A two-dimensional donor in a quarter disc with a Neumann wall: Temple and Lehmann bounds

In effective atomic units, H = −½∇² − 1/r acts in the 2D continuum region r < 5, 0 < φ < π/2, with ∂ψ/∂r = 0 at r = 5 and ψ = 0 on the flat part of the boundary. Enclose E, the lowest level with the angular factor sin 2φ. Levels are counted within that sector.

Bounds, including intermediate ones, are rounded outwards (lower ones down, upper ones up). Gaps and percentages come from the printed numbers.

If E < ρ ≤ E₂, the second level, then (H − E)(H − ρ) ≥ 0. That gives Temple's E ≥ ⟨H⟩ − variance/(ρ − ⟨H⟩) whenever ⟨H⟩ < ρ. A polynomial with one node whose local energy Hψ/ψ is proved to exceed 0.495 shows that E₂ does too. Rounding down, take ρ = 0.49.

The angular factor is an eigenfunction of the angular Laplacian with eigenvalue −4. Put r = 5x and write the radial function as r² f(x). On 0 < x < 1,
  Hf = [−x f″ − 5f′ − 10f]/(50x).
The measure is x⁵ dx, and f needs f′(1) = −2f(1). The first three basis functions are
  f₁ = 3 − 2x,  Hf₁ = −(2/5)/x + 2/5
  f₂ = 4x − 3x²,  Hf₂ = −(2/5)/x − 2/25 + (3/5)x
  f₃ = 5x² − 4x³,  Hf₃ = −6/5 + (17/25)x + (4/5)x²
i, j | ⟨fᵢ, fⱼ⟩ | ⟨fᵢ, Hfⱼ⟩ | ⟨Hfᵢ, Hfⱼ⟩
1, 1 | 2/7 | −11/525 | 1/375
1, 2 | 43/168 | −1/60 | 44/13125
2, 2 | 7/30 | −23/2100 | 541/105000
1, 3 | 83/360 | −17/1260 | 2/525
2, 3 | 211/990 | −43/6300 | 233/35000
3, 3 | 13/66 | −89/49500 | 3007/315000

Alone, f₁ has ⟨H⟩ = −11/150 ≈ −0.073333 and variance 0.0039556. Subtracting 0.0039556/0.56333 ≈ 0.007022 gives E ≥ −0.08036.
The 2×2 secular equation 20375ε² − 9060ε − 852 = 0 has roots −0.079740 and 0.52441 (rounded up), so E ≤ −0.079740. Lehmann's vector, which maximizes the Temple bound, is near
  f = 3f₁ − f₂ = 9 − 10x + 3x²,
  Hf = −(4/5)/x + 32/25 − (3/5)x,
with ⟨H⟩ = −209/2665 ≈ −0.078424 and variance 9.716e-4. Subtracting 9.716e-4/0.5684 ≈ 0.001709 gives E ≥ −0.08014.
The 3×3 secular equation 1701875ε³ − 3455375ε² + 1075140ε + 108988 = 0 has roots −0.079994, 0.49587 and 1.6145 (rounded up), so E ≤ −0.079994. Lehmann's vector is near
  f = 11f₁ − 10f₂ + 3f₃ = 33 − 62x + 45x² − 12x³,
  Hf = −(2/5)/x + 8/5 − (99/25)x + (12/5)x²,
with ⟨H⟩ = −53239/669525 ≈ −0.079518 and variance 2.833e-4. Subtracting 2.833e-4/0.5695 ≈ 0.000497 gives E ≥ −0.080015.

More polynomials close the gap, which is given relative to Δ = E₂ − E ≈ 0.575:
functions | Ritz upper | Temple with Ritz's vector | Lehmann lower | gap/Δ | seconds
1 | −0.0733 | −0.0804 | −0.0804 | 0.012 | 0.002
2 | −0.07974 | −0.08052 | −0.08012 | 6.6e-4 | 0.003
3 | −0.079994 | −0.080029 | −0.080015 | 3.7e-5 | 0.003
4 | −0.07999993 | −0.08000068 | −0.08000049 | 9.7e-7 | 0.004
6 | −0.079999999996 | −0.080000000088 | −0.080000000072 | 1.3e-10 | 0.007

At ρ = 0.49, raising the lower bound from −0.080015 to −0.080000000072 closes 71% of the 3-function gap.

The sector's lowest level of H + gr² is concave in g, with slope ⟨r²⟩. Local-energy bounds put it above −0.06445 at g = 0.001, above −0.09568 at g = −0.001 and below −0.07999 at g = 0. The two chords give 15.54 ≤ ⟨r²⟩ ≤ 15.69.